Spectral gap of a quantum graph with 13 vertices and 17 wires

The wires are AB, AF, BC, BD, CE, DI, DJ, EF, FI, GH, GJ, HL, IM of length 1; AK, CJ, EG, FH of length 3. The Hamiltonian is −d²/dx², with ψ continuous and outgoing slopes that add up to zero at each vertex, so λ₁ = 0. Bound the gap λ₂. Does deleting a wire raise it or lower it?

Bounds are rounded outwards (lower ones down, upper ones up). Percentages and ratios come from the printed bounds.

Cutting AK, HL or IM disconnects the graph, so rearrangement compares it only with an interval of the same length 25 (Nicaise): λ₂ ≥ π²/625 ≥ 0.0157.

From above, take ψ linear on each wire, with A = 3, B = 1, C = 0, D = 0, E = −1, F = 0, G = −3, H = −4, I = 0, J = −2, K = 12, L = −4, M = 0.

wire | ℓ | ∫ψ′² | ∫ψ | ∫ψ²
AB | 1 | 4 | 2 | 13/3
AF | 1 | 9 | 3/2 | 3
AK | 3 | 27 | 45/2 | 189
BC | 1 | 1 | 1/2 | 1/3
BD | 1 | 1 | 1/2 | 1/3
CE | 1 | 1 | −1/2 | 1/3
CJ | 3 | 4/3 | −3 | 4
DI | 1 | 0 | 0 | 0
DJ | 1 | 4 | −1 | 4/3
EF | 1 | 1 | −1/2 | 1/3
EG | 3 | 4/3 | −6 | 13
FH | 3 | 16/3 | −6 | 16
FI | 1 | 0 | 0 | 0
GH | 1 | 1 | −7/2 | 37/3
GJ | 1 | 1 | −5/2 | 19/3
HL | 1 | 0 | −4 | 16
IM | 1 | 0 | 0 | 0
all | 25 | 58 | 0 | 800/3

Its mean is zero, so λ₂ ≤ 58/(800/3) = 87/400 ≤ 0.2175.

On all such functions, ∫ψ′² − 0.21∫ψ² has the diagonal (1.983, 2.79, 1.983, 2.79, 1.983, 2.913, 1.983, 1.983, 2.79, 1.983, 0.1233, 0.93, 0.93) and the off-diagonals −1.035 for ℓ = 1 and −0.4383 for ℓ = 3. Of its pivots 1.98, 2.25, 1.51, 2.16, 1.22, 0.865, 1.59, 0.760, −2.37, 7.14, 0.059, 0.026, 0.511, one is negative, so these functions' gap exceeds 0.21. The rest of a general ψ vanishes at the vertices, adds its energy without a cross term, and costs at least π²/9. By Cauchy–Schwarz, 1/λ₂ ≤ 1/0.21 + 9/π², so λ₂ ≥ 0.1762. Dividing the wires into equal elements, the same two arguments give:

length | nodes | lower | upper | width/upper | time
1 | 21 | 0.1869 | 0.1906 | 1.9% | 2 ms
1/2 | 46 | 0.18741 | 0.18831 | 0.48% | 3 ms
1/4 | 96 | 0.18753 | 0.18776 | 0.12% | 7 ms
1/8 | 196 | 0.187562 | 0.187619 | 0.030% | 30 ms

On a wire of length ℓ, a solution of energy k² is fixed by its end values, which allows an exact count. The number of levels below k² is Σ⌊kℓ/π⌋ plus the number of negative Gaussian pivots of the vertex matrix with diagonal Σ cot kℓ and off-diagonals −1/sin kℓ.

Here every kℓ is below π, so only the pivots count.

k | pivots, A to M | count
0.43309 | 4.60, 5.26, 3.52, 5.08, 2.89, 2.21, 3.75, 1.92, −3.18, 22.4, 0.128, 0.0040, 0.082 | 1
0.4331 | 4.60, 5.26, 3.52, 5.08, 2.89, 2.21, 3.75, 1.92, −3.19, 22.4, 0.128, 0.0036, −0.043 | 2

The count alone gives 0.1875669 ≤ λ₂ ≤ 0.1875757, and its lower bound is 12 times the first one.

Deleting a wire removes both a connection and some length. The same count is repeated for each wire that lies on a loop.

deleted | trial ψ at its vertices | new λ₂ ≥ | new λ₂ ≤ | change of midpoint
FH | 0, −4 | 0.17136 | 0.17137 | −8.6%
AF | 3, 0 | 0.12376 | 0.12377 | −34%
AB | 3, 1 | 0.13894 | 0.13895 | −26%
CJ | 0, −2 | 0.18710 | 0.18711 | −0.25%
DJ | 0, −2 | 0.15989 | 0.15990 | −15%
EG | −1, −3 | 0.18776 | 0.18777 | +0.10%
BC | 1, 0 | 0.17072 | 0.17073 | −9.0%
BD | 1, 0 | 0.17136 | 0.17137 | −8.6%
CE | 0, −1 | 0.18558 | 0.18559 | −1.1%
EF | −1, 0 | 0.17405 | 0.17406 | −7.2%
GH | −3, −4 | 0.14344 | 0.14345 | −24%
GJ | −3, −2 | 0.15064 | 0.15065 | −20%
DI | 0, 0 | 0.18603 | 0.18604 | −0.82%
FI | 0, 0 | 0.18462 | 0.18463 | −1.6%

Among these, the largest rise is 0.10%, for EG, and the largest fall is 34%, for AF.